He⁺ in a hard sphere with an electric field and a magnetic field

In atomic units and without spin, H = ½(p + A)² − 2/r + 6z, with A = 5(−y, x, 0), in the continuum ball r < 1, with ψ = 0 at its wall. Enclose E, the lowest level with L_z = 0. Levels are counted within that sector.

Bounds are rounded outwards (lower ones and floors down, upper ones up). Gaps come from the printed numbers.

Split off U = 6z + 12.5(x² + y²), which is at least −6 in the ball. The rest, including 5L_z, separates, and local energies bound its first levels:
level | orbital | at least | with U = −6
1 | 1s | −0.51 | −6.51
2 | 2p | 6.30 | 0.30
3 | 3d | 13.31 | 7.31
4 | 2s | 13.31 | 7.31
5 | 4f | 21.36 | 15.36

Try f = (1 − r)Y(0, 0), where Y(ℓ, m) are normalized spherical harmonics with Condon–Shortley signs.
  zY(0, 0) = r[(√3/3)Y(1, 0)], and ⟨r⟩ = 1/2.
  (x² + y²)Y(0, 0) = r²[(2/3)Y(0, 0) − (2√5/15)Y(2, 0)], and ⟨r²⟩ = 2/7.
With ⟨½p²⟩ = 5 and ⟨1/r⟩ = 5/2, E ≤ 5 − 5 + 50/21 ≤ 2.39, and the variance is 26.01. Temple's bound E ≥ ⟨H⟩ − variance/(ρ − ⟨H⟩) needs a floor ρ under level 2 but above ⟨H⟩, and 0.30 is too low.

To raise it, replace U by sU − 6(1 − s), so that every level rises with s. A floor ρ for one level then stays valid at larger s. There, each negative root of (H − ρ)v = μ(H − ρ)²v in a basis gives a floor ρ + 1/μ for one of the levels below (Lehmann). With 105 polynomials, and each s chosen beforehand from their Ritz values:
s | floor used | new floors, from level 1 | seconds, given the matrices
0.8 | 15.36 for level 5 | −0.62, 6.19, 13.31, 15.05 | 0.005
0.95 | 15.05 for level 4 | 0.40, 7.22, 14.46 | 0.005
1 | 14.46 for level 3 | 0.74, 7.56 | 0.005
With ρ = 7.56 as the floor for level 2, the single function f gives about 2.381 − 26.01/5.179, so E ≥ −2.7. Two orthogonal functions, each normalized, do better:
function | row of H | row of H² | coefficient
(1 − r)Y(0, 0) | 2.38, 4.22 | 31.68, 103.48 | 5
(1 − r)(r − 1/2)Y(0, 0) | 4.22, 16.78 | 103.48, 450.75 | −1
That mixture has ⟨H⟩ ≈ 34.08/26 ≈ 1.31, ⟨H²⟩ ≈ 207.95/26 ≈ 8.00 and variance 6.28, so 0.3 ≤ E ≤ 1.4.

Lehmann's lower bound is Temple's for the best mixture. Here it and Ritz's upper bound use polynomials in r, x, y and z that vanish at the wall, and Δ ≈ 6.82 is the distance to level 2.
degree | functions | Lehmann from 7.56 | Ritz | gap/Δ | seconds, given the matrices
1 | 1 | −2.7 | 2.4 | 0.75 | 0.003
2 | 3 | 0.32 | 0.97 | 0.095 | 0.003
3 | 6 | 0.67 | 0.78 | 0.016 | 0.003
4 | 10 | 0.7408 | 0.7486 | 0.0011 | 0.003
5 | 15 | 0.7446 | 0.7460 | 2.1e-4 | 0.003
7 | 28 | 0.745600 | 0.745624 | 3.5e-6 | 0.004
9 | 45 | 0.745622484 | 0.745622572 | 1.3e-8 | 0.004
The first floor, 0.30, is below E itself.

The best function has ⟨z⟩ ≈ −0.128 (f has 0) and ⟨x² + y²⟩ ≈ 0.118 (f has 0.190), and its largest weights are 0.9379 on Y(0, 0), 0.0532 on Y(1, 0), 0.0084 on Y(2, 0), 4.2e-4 on Y(3, 0) and 2.9e-5 on Y(4, 0) (uncertified).

Scaling the applied fields:
factor | steps in s | level 2's floor before | after | lower | upper
0.1 | 0 | 5.70 | 5.70 | −0.4857 | −0.4856
0.3 | 1 | 4.50 | 6.43 | −0.3725 | −0.3724
0.7 | 1 | 2.10 | 6.96 | 0.1539 | 0.1540
1 | 3 | 0.30 | 7.56 | 0.7456 | 0.7457
1.3 | 3 | −1.50 | 8.27 | 1.4382 | 1.4383